A relativistic kinetic energy with a linear-plus-quadratic potential on the line

(a) A particle on the line has H = √(p² + M²) + V with M = 0 and V = x² + |x|/4 (ħ = c = 1). Enclose its lowest energy E₀ among odd states.
(b) As in (a), with V = 2x² + |x|/4.

Bounds are rounded outwards (lower ones down, upper ones up), and Kato's constant is rounded down. Gaps and percentages come from the rounded numbers as printed.

(a) Writing ψ = xf(|x|) makes f a radial function in 3 dimensions, on which |p| acts as it does there. As e^(−t|p|) preserves positivity, Barta's |p| ≥ (|p|φ)/φ holds for φ > 0. On the Poisson kernel b(b² + x²)^(−2), and on its integral over b, |p| acts as −∂/∂b. Take x > 0, since all terms are even.

Kato's inequality has the constant 2/π > 5/8 here, so |p| ≥ (5/8)/x. With U = V + (5/8)/x,
  x(U − 3/2) = x³ + x²/4 − 3x/2 + 5/8 = (x − 1/2)²(x + 1/4) + (x − 3/4)² ≥ 0
so E₀ ≥ 3/2 = 1.5.

φ = (4/9 + x²)^(−1) gives |p| ≥ (4/3)/(4/9 + x²). With U = V + (4/3)/(4/9 + x²),
  (9x² + 4)(U − 51/25) = 9x⁴ + 9x³/4 − 359x²/25 + x + 96/25 = (x − 4/5)²(9x² + 265x/16 + 6) + 7x³/80 + 19x²/50 ≥ 0
so E₀ ≥ 51/25 = 2.04.

φ = (25/16 + x²)^(−2) gives |p| ≥ (15/4 − 4x²/5)/(25/16 + x²). With U = V + (15/4 − 4x²/5)/(25/16 + x²),
  (16x² + 25)(U − 57/25) = 16x⁴ + 4x³ − 607x²/25 + 25x/4 + 3 = (x − 7/10)²(16x² + 132x/5 + 121/25) + 9x/100 + 1571/2500 ≥ 0
so E₀ ≥ 57/25 = 2.28.

Upper bound. The state f = e^(−a²x²/2) has ⟨H⟩ = 2a/√π + 3/(2a²) + 1/(2√π·a). That is least near a = 1.45, and a = 3/2 gives E₀ ≤ 3/√π + 2/3 + 1/(3√π) = 2/3 + 10/(3√π) < 2.548.

So 2.280 ≤ E₀ ≤ 2.548, a gap of 11% of the height above M + min V (2.54). Numerically (uncertified) E₀ ≈ 2.5354. On the same scale the lower bounds 1.500, 2.040 and 2.280 miss it by 41%, 20% and 10%, and the upper by 0.50%.

(b) Kato's inequality has the constant 2/π > 5/8 here, so |p| ≥ (5/8)/x. With U = V + (5/8)/x,
  x(U − 11/6) = 2x³ + x²/4 − 11x/6 + 5/8 = (x − 1/2)²(2x + 13/6) + (1/12)(x − 1)² ≥ 0
so E₀ ≥ 11/6 > 1.83.

φ = (1/4 + x²)^(−1) gives |p| ≥ 1/(1/4 + x²). With U = V + 1/(1/4 + x²),
  (4x² + 1)(U − 62/25) = 8x⁴ + x³ − 198x²/25 + x/4 + 38/25 = (x − 13/20)²(8x² + 57x/5 + 88/25) + 19x/2000 + 41/1250 ≥ 0
so E₀ ≥ 62/25 = 2.48.

φ = (1 + x²)^(−2) gives |p| ≥ (3 − x²)/(1 + x²). With U = V + (3 − x²)/(1 + x²),
  (x² + 1)(U − 14/5) = 2x⁴ + x³/4 − 9x²/5 + x/4 + 1/5 = x(x − 3/5)²(2x + 53/20) + (33/50)(x − 8/15)² + 23/1875 ≥ 0
so E₀ ≥ 14/5 = 2.8.

Upper bound. The state f = e^(−a²x²/2) has ⟨H⟩ = 2a/√π + 3/a² + 1/(2√π·a). That is least near a = 1.79, and a = 5/3 gives E₀ ≤ 10/(3√π) + 27/25 + 3/(10√π) < 3.13.

So 2.80 ≤ E₀ ≤ 3.13, a gap of 11% of the height above M + min V (3.10). Numerically (uncertified) E₀ ≈ 3.104. On the same scale the lower bounds 1.83, 2.48 and 2.80 miss it by 41%, 20% and 9.8%, and the upper by 0.84%.